Ground state of 4 logarithmic charges on the interval (−1, 3) beside 3 fixed charges

4 classical unit charges move on the interval (−1, 3), with the pair energy −ln|x − x′|. Each also has the energy U(x) = −2 ln|x + 1| − 2 ln|x| − (3/2) ln|x − 3|, from a charge 2 fixed at −1, a charge 2 fixed at 0 and a charge 3/2 fixed at 3. Find the lowest energy E₀, and how many charges lie on each side of 0.

Bounds, including the cost of any other n, are rounded outwards (lower ones down, upper ones up). Gaps come from the printed bounds.

With the order fixed, and the number n of charges left of 0, every term is convex, so the energy lies above its tangent plane and a stationary point is that sector's minimum. Following Stieltjes, let y = Π(x − x_i). The force on x_i from the other mobile charges is y″/(2y′), and must equal U′ = −2/(x + 1) − 2/x − (3/2)/(x − 3). So (x³ − 2x² − 3x)y″ + (11x² − 17x − 12)y′ vanishes at all 4 zeros of y, and is a multiple of y. The leading power fixes the factor as 56x + λ, with λ still free.

Moving 56xy to the left leaves a tridiagonal eigenvalue problem for λ:
1 ↦ −56x
x ↦ −45x² − 17x − 12
x² ↦ −32x³ − 38x² − 30x
x³ ↦ −17x⁴ − 63x³ − 54x²
x⁴ ↦ −92x⁴ − 84x³
The leading minors of λ minus this matrix, by the three-term recursion, are
λ
λ² + 17λ − 672
λ³ + 55λ² − 1376λ − 25536
λ⁴ + 118λ³ + 361λ² − 141600λ − 447552
λ⁵ + 210λ⁴ + 9789λ³ − 186928λ² − 11509824λ − 4709376

The last has 5 real roots. Each gives a y with a different n, as isolating its zeros in interval arithmetic shows, so every sector is covered. Σx and E use the unrounded zeros.
λ | Σx | zeros | n | E, at least
−126.803 | −2.047 | −0.829, −0.627, −0.402, −0.189 | 4 | 12.6529
−78.209 | 0.811 | −0.782, −0.532, −0.265, 2.39 | 3 | 0.6485
−36.316 | 3.276 | −0.714, −0.39, 1.825, 2.554 | 2 | −7.0206
−0.412 | 5.388 | −0.598, 1.296, 2.056, 2.634 | 1 | −10.9058
31.74 | 7.279 | 0.853, 1.554, 2.188, 2.683 | 0 | −11.302775
Each sector attains its E, so −11.302775 ≤ E₀ ≤ −11.302774, with n = 0. Any other n costs at least 0.39 more. For n = 0, y ≈ x⁴ − 7.279x³ + 18.92x² − 20.59x + 7.786.

Cluster bounds, for comparison. Averaging over all subsets of m charges, E is 12/(m(m − 1)) times the mean energy of a subset in the weaker field tU, with t = (m − 1)/3. The same equation gives a subset's minimum. The last column is the gap per pair, relative to the unit coupling.
m | t | best positions | minimum | factor | lower bound | gap
2 | 1/3 | 1.08, 2.556 | −2.32047 | 6 | −13.923 | 44%
3 | 2/3 | 0.933, 1.885, 2.64 | −6.07906 | 2 | −12.159 | 14%